Free energy of a sixteen-vertex model on the square lattice

Each edge of the infinite square lattice is empty (0) or carries a bond (1). A vertex has Boltzmann weight 3 with no bond; 2 with one bond; 1 with two bonds in line or three bonds; and is otherwise forbidden. Bound κ = lim Z^(1/N), where Z sums these weights on a rectangle of N vertices, with the outgoing edges free. The free energy per vertex is −kT ln κ.

Bounds are rounded outwards (lower ones down, upper ones up). Gaps and percentages come from the printed numbers.

Let λₙ and μₙ be the growth factors of Z per row on an open strip and on a cylinder, with rows of n vertices. Building Z column by column instead uses a matrix S that is symmetric, because the weights are mirror symmetric. Rayleigh's principle for S, with half of a strip as trial vector, gives κ^(n−m) ≥ λₙ/λₘ for even m < n, and tr Sⁿ gives κⁿ ≤ μₙ for even n (Calkin–Wilf).

Each growth factor is the top eigenvalue of a transfer matrix T, in which a row stands for the n edges that lead to the next. Rows equivalent under spatial symmetry form one class. Entry (i, j) sums the weights of all rows of class j that can follow one of class i. Rows that are forbidden, or that nothing can follow, are left out.

With no vertices a row is one free edge, so λ₀ = 2.
Strip of 1, on 0, 1: T = [8 3; 3 3], so λ₁ = (11 + √61)/2 ≈ 9.4051.
Strip of 2, on 00, 01, 11: T = [34 26 5; 13 18 5; 5 10 5] has the characteristic factor x³ − 57x² + 459x − 520, so λ₂ ≈ 47.583.
Cylinder of 2, joined both ways round, on 00, 01, 11: T = [18 14 5; 7 12 2; 5 4 3] has the characteristic factor x³ − 33x² + 175x − 190, so μ₂ ≈ 26.716.
Strip of 3, on 000, 001, 010, 011, 101, 111: T = [144 110 59 46 21 9; 55 76 23 32 21 9; 59 46 55 42 9 8; 23 32 21 29 9 8; 21 42 9 18 21 9; 9 18 8 16 9 8] maps (8, 4, 4, 2, 2, 1) to (1971, 951, 986, 480, 459, 234), so 459/2 ≤ λ₃ ≤ 986/4. Numerically, λ₃ ≈ 243.24.
Cylinder of 3, on 000, 001, 011, 111: T = [76 93 39 9; 31 55 33 4; 13 33 19 5; 9 12 15 4] maps (41, 21, 11, 6) to (5552, 2813, 1465, 810), so 1465/11 ≤ μ₃ ≤ 5552/41. Numerically, μ₃ ≈ 134.61.
Strip of 4, on 0000, 0001, 0010, 0011, 0101, 0110, 0111, 1001, 1011, 1111: T = [610 466 498 194 190 109 86 89 74 17; 233 322 192 134 132 43 60 89 74 17; 249 192 342 132 132 95 73 37 51 14; 97 134 132 106 77 36 50 37 51 14; 95 132 132 77 106 37 51 37 51 14; 109 86 190 72 74 89 68 17 28 13; 43 60 73 50 51 34 47 17 28 13; 89 178 74 74 74 17 34 89 74 17; 37 74 51 51 51 14 28 37 51 14; 17 34 28 28 28 13 26 17 28 13] maps (248, 119, 125, 60, 60, 64, 31, 57, 29, 15) to (309140, 148148, 155331, 75134, 74495, 79556, 38598, 71000, 36039, 18736), so 74495/60 ≤ λ₄ ≤ 75134/60. Numerically, λ₄ ≈ 1245.3.
Cylinder of 4, on 0000, 0001, 0011, 0101, 0111, 1111: T = [322 524 228 106 100 17; 131 290 150 75 81 8; 57 150 104 44 54 9; 53 150 88 64 54 8; 25 81 54 27 44 7; 17 32 36 16 28 7] maps (176, 89, 46, 45, 24, 13) to (121187, 61189, 31559, 31006, 16455, 8979), so 16455/24 ≤ μ₄ ≤ 8979/13. Numerically, μ₄ ≈ 687.81.

Each eigenvalue lies between a Rayleigh quotient and the largest ratio (Tv)ᵢ/vᵢ of a positive vector (Collatz–Wielandt), and what follows uses those enclosures unrounded, or the exact values. The table takes the best m, and gives the least gap so far in ln κ over the estimated entropy, Δ ≈ 0.880 per vertex.
n | m | κ ≥ | κ ≤ | gap/Δ | time
1 | 0 | 4.7025 | – | – | <0.01 s
2 | 0 | 4.8776 | 5.1688 | 6.6% | <0.01 s
3 | 2 | 5.1119 | – | 1.3% | <0.01 s
4 | 2 | 5.1156 | 5.1212 | 0.12% | <0.01 s
5 | 4 | 5.12052 | – | 0.015% | <0.01 s
6 | 4 | 5.12060 | 5.12072 | 0.0027% | <0.01 s
7 | 6 | 5.1207014 | – | 0.00041% | <0.01 s
8 | 6 | 5.1207031 | 5.1207054 | 5.1×10⁻⁵% | <0.01 s
9 | 8 | 5.12070519 | – | 4.7×10⁻⁶% | <0.01 s
10 | 8 | 5.120705231 | 5.120705278 | 1.0×10⁻⁶% | 0.01 s

In ln κ, the row n = 4 lies 0.11% of Δ below the best lower bound and 0.011% above the best upper one, whereas the naive λ₄^(1/4) = 5.940 lies 17% above the upper.

Altogether 1.6332921699 ≤ ln κ ≤ 1.6332921792. Averaging each vertex weight independently, like Pauling, gives κ ≈ 4 × 17/16 = 4.2500, whose logarithm lies 21% of Δ below the lower bound.